Dicke model of 20 + 1 qubits with a direct dipole coupling

Qubits with Pauli matrices X, Y, Z form groups of N = 20 and 1, and Σₛ sums over group s. They couple to an untruncated mode through q = a + a† and yₛ = ΣₛXᵢ/√Nₛ. In units of a's quantum,
H = a†a + 0.125Σ₁Zᵢ + 0.75Σ₂Zᵢ + 0.5qy₁ + 0.4qy₂ − 0.25y₁y₂.
Enclose the ground energy E over all spin sectors, and ⟨q²⟩.

Bounds are rounded outwards (lower ones down, upper ones up), and product states' energies are rounded up. Gaps come from the printed numbers.

With |A|² = A†A, a†a = |a − a†|²/4 + q²/4 − 1/2, so the commuting coordinates x = (q, y₁, y₂) have the potential xᵀKx/4, with K = [1, 1, 0.8; 1, 0, −0.5; 0.8, −0.5, 0]. The qubits' splittings are Δ = 0.25, 1.5. If each group were an oscillator (Holstein–Primakoff), the squared frequencies would be the eigenvalues of diag(1, 0.25, 1.5)(K + diag(0, 0.25, 1.5)), so z³ − 3.3125z² + 1.149375z + 0.875625 = 0 and z ≈ −0.356, 0.881, 2.79. A negative root means that ⟨X⟩ = 0 is unstable at large N, so there is no estimate. A product state with ⟨X⟩ = 0.981, 0.973, and each mode in its best Gaussian state, gives E ≤ −8.39606. Ritz's method on 992 permutation-symmetric states about it gives E ≤ −8.40160, a gain of C ≈ 0.00554.

From below, subtract |A|²/4 for one operator A on each mode and each qubit, as if the ground state were a Gaussian in x.
For a: A = (a − a†) + 0.9948q + 1.0395y₁ + 0.5933y₂. Its commutator leaves (0.9948 − 1)/2 = −0.0026.
For a qubit of group 1: A = −icY + 1.1349(X − y₁/√20) + (0.0511q + 0.0956y₁ − 0.1483y₂)/√20. Its own X has the weight 1.1349 + (0.0956 − 1.1349)/20 = 1.082935, so c = 0.25/1.082935 ≈ 0.230854 makes the commutator supply 0.125Z. In the sum over the group, Σ(X − y/√N)² = N − y² and its cross terms cancel, so the group costs 20(c² + 1.1349²)/4 ≤ 6.70646.
For the single qubit: A = −icY + 0.0877q − 0.445y₁ + 2.4776y₂, with c = 1.5/2.4776. Adding 2.552²(y₂² − 1)/4 = 0 makes its cost (c² + 2.552²)/4 ≤ 1.71982.
Let W's rows be the linear forms in x that end each A. What is left of K is
K + diag(0, 1.1349², 2.552²) − WᵀW = [0.00007046, 0.00004674, 0.00007777; 0.00004674, 0.0002734, −0.00002587; 0.00007777, −0.00002587, 0.00020446].
That is positive semidefinite, with the nonzero pivots 7.0e-5, 2.4e-4, 9.4e-5, so E ≥ −0.0026 − 6.70646 − 1.71982 = −8.42888.

With more digits, and with parts of W left out:
restriction | lower bound | gap/C | time
no x in the mode's A (adiabatic) | −8.897 | 89 | 10 ms
W diagonal | −9.576 | 212 | 10 ms
no q in the qubits' A | −8.432 | 5.5 | 10 ms
no y in the mode's A | −8.888 | 88 | 10 ms
no restriction | −8.42781 | 4.7 | 10 ms

Re-optimized squares give H + 0.01q² ≥ −8.16266 and H − 0.01q² ≥ −8.71529. Subtracting E ≤ −8.4016 and dividing shows 23.894 ≤ ⟨q²⟩ ≤ 31.369 in the ground state, where a's vacuum has 1.

With one thing changed, and C taken afresh in each row:
change | product state's ⟨X⟩ | its energy | oscillator estimate | E | gap/C
mode–qubit couplings × 0.25 | 0.221, 0.349 | −3.2523 | unstable | [−3.3385, −3.3306] | 0.10
× 0.5 | 0.803, 0.871 | −3.789 | unstable | [−3.866, −3.813] | 2.2
× 0.75 | 0.947, 0.946 | −5.552 | unstable | [−5.600, −5.563] | 3.4
× 1.5 | 0.996, 0.992 | −16.9139 | unstable | [−16.9313, −16.9156] | 9.2
× 2 | 0.999, 0.997 | −29.0063 | unstable | [−29.0185, −29.0082] | 5.4
each N × 4 | 0.981, 0.973 | −33.5842 | unstable | [−33.6147, −33.5896] | 4.6
each N × 20 | 0.981, 0.973 | −167.9213 | unstable | [−167.9514, −167.9267] | 4.6